17 strictly correlated electrons in a power-law cloud

In continuous three-dimensional space, 17 electrons have a density ρ ∝ (1 + r²/4)⁻⁵. Pairs at distance d repel with w = 1/d. V is the least mean repulsion of any plan, a joint distribution of the 17 positions with density ρ.

Bounds on V are rounded outwards (lower ones down, upper ones up), and percentages come from the printed numbers unless stated otherwise.

A first bound uses only ∫r²ρ = 17·2.4 = 40.8. As Σ_{i<j} d² = 17Σ|r_i|² − |Σr_i|², the mean d² of the 136 pairs is at most (1/8)·40.8 = 5.1, and since w is falling and convex in d², V is at least 136 times w at that d²: V ≥ 60.2.

Upper bounds. The mean number N(r) within r is 1, 2, … at r = 0.466, 0.608, 0.719, 0.817, 0.908, 0.996, 1.08, 1.18, 1.27, 1.37, 1.48, 1.61, 1.76, 1.94, 2.19, 2.63. Cut ρ into 1700 thin shells of equal weight, deal them into 100 equally likely configurations, optimize each one's angles and rotate it at random. Placing electrons at N(r) = t, 1 + t, 2 + t, … for 0 < t < 1 gives V ≤ 79.671, the zigzag t, 2 − t, 2 + t, 4 − t, 4 + t, … gives 79.579, and annealing the deal gives 79.560 (9 s).

Lower bounds. Suppose w ≥ g = u(r) + u(r′) + Σ_{l≤L} K_l(r, r′) P_l(cos θ) at all radii and mutual angles θ, where each kernel K_l is positive semidefinite. Summed over all pairs and self-pairs, its term is a sum of squared multipole moments, which average at least those of ρ (zero for l > 0). So V ≥ 16∫ρu + ½∬ρρK₀ − ½Σ∫ρK_l(r, r). A semidefinite program finds g in 20 radial splines, and interval arithmetic checks it everywhere, lowering it slightly where needed. Gaps to the best plan are relative to its repulsion:
L | unknowns | V ≥ | gap | time | g at r = r′ = 1.2
0 | 210 | 57.567 | 28% | 5 s | 0.417
1 | 420 | 74.676 | 6.1% | 10 s | 0.588 + 0.257 cos θ
2 | 630 | 78.022 | 1.9% | 11 s | 0.641 + 0.337 cos θ + 0.113 P₂
3 | 840 | 79.279 | 0.35% | 15 s | 0.678 + 0.407 cos θ + 0.191 P₂ + 0.069 P₃
4 | 1050 | 79.466 | 0.12% | 18 s | 0.692 + 0.436 cos θ + 0.232 P₂ + 0.097 P₃ + 0.026 P₄
6 | 1470 | 79.467 | 0.12% | 30 s | 0.693 + 0.436 cos θ + 0.232 P₂ + 0.098 P₃ + 0.026 P₄
Terms of g under 0.0005 in size are left out.

So 79.467 ≤ V ≤ 79.560. What follows is uncertified. In the best plan, multipole fluctuations account for 4% of the unrounded gap (l = 0), 13% (l = 1), 7% (l = 2), 8% (l = 3) and 5% (l = 4). The rest is any other l, w − g on the plan's pairs, and discretization.

The bound's derivative approximates the Kantorovich potential v = δV/δρ; a trap −v would balance the repulsion. The last three columns are averages over the best plan, for an electron at r and for the count within r:
r | N(r) | ρ | v − v(3.7) | r² × outward force | distance to nearest neighbour | count's variance
0.26 | 0.19 | 2.5 | 10.0 | 0.16 | 0.81 | 0.2
0.39 | 0.61 | 2.3 | 9.67 | 0.50 | 0.84 | 0.2
0.65 | 2.36 | 1.7 | 8.65 | 1.90 | 0.88 | 0.5
0.83 | 4.14 | 1.2 | 7.81 | 3.37 | 0.91 | 0.2
0.98 | 5.81 | 0.94 | 7.08 | 4.69 | 0.95 | 1.0
1.1 | 7.17 | 0.74 | 6.50 | 5.74 | 0.99 | 1.4
1.3 | 9.31 | 0.47 | 5.59 | 7.42 | 1.1 | 0.6
1.5 | 11.15 | 0.30 | 4.75 | 8.88 | 1.2 | 2.1
1.7 | 12.65 | 0.18 | 4.01 | 10.09 | 1.3 | 1.3
2.1 | 14.67 | 0.067 | 2.77 | 11.89 | 1.6 | 0.6
3 | 16.44 | 0.0076 | 0.912 | 14.03 | 2.3 | 0.2
3.7 | 16.80 | 0.0016 | 0 | 14.79 | 2.8 | 0.2

How closely the rounded series for g follow w at r = r′ = 1.2:
θ | w | L = 1 | L = 2 | L = 4 | L = 6
15° | 3.192 | 0.836 | 1.068 | 1.418 | 1.419
30° | 1.610 | 0.811 | 1.003 | 1.247 | 1.248
45° | 1.089 | 0.770 | 0.908 | 1.031 | 1.031
60° | 0.833 | 0.717 | 0.795 | 0.831 | 0.832
75° | 0.684 | 0.655 | 0.683 | 0.682 | 0.683
90° | 0.589 | 0.588 | 0.585 | 0.586 | 0.587
105° | 0.525 | 0.521 | 0.509 | 0.524 | 0.525
120° | 0.481 | 0.460 | 0.458 | 0.480 | 0.481
150° | 0.431 | 0.365 | 0.420 | 0.429 | 0.429
180° | 0.417 | 0.331 | 0.417 | 0.417 | 0.417

Each program's dual is a relaxed pair distribution. In any plan 17 + 2⟨Σ_{i<j} P_l(cos θ)⟩ is a mean square, but these distributions need to keep it nonnegative only for l ≤ L:
l | L = 1 | L = 2 | L = 4 | L = 6 | plan
1 | 0.05 | 0.1 | 0.3 | 0.2 | 0.2
2 | −113 | 1.3 | 0.5 | 0.4 | 0.6
3 | 39 | −107 | 3 | 4 | 5
4 | 108 | 112 | 7 | 6 | 3
5 | −10 | 4 | 1.6 | 5 | 4
6 | −50 | 82 | 65 | 68 | 57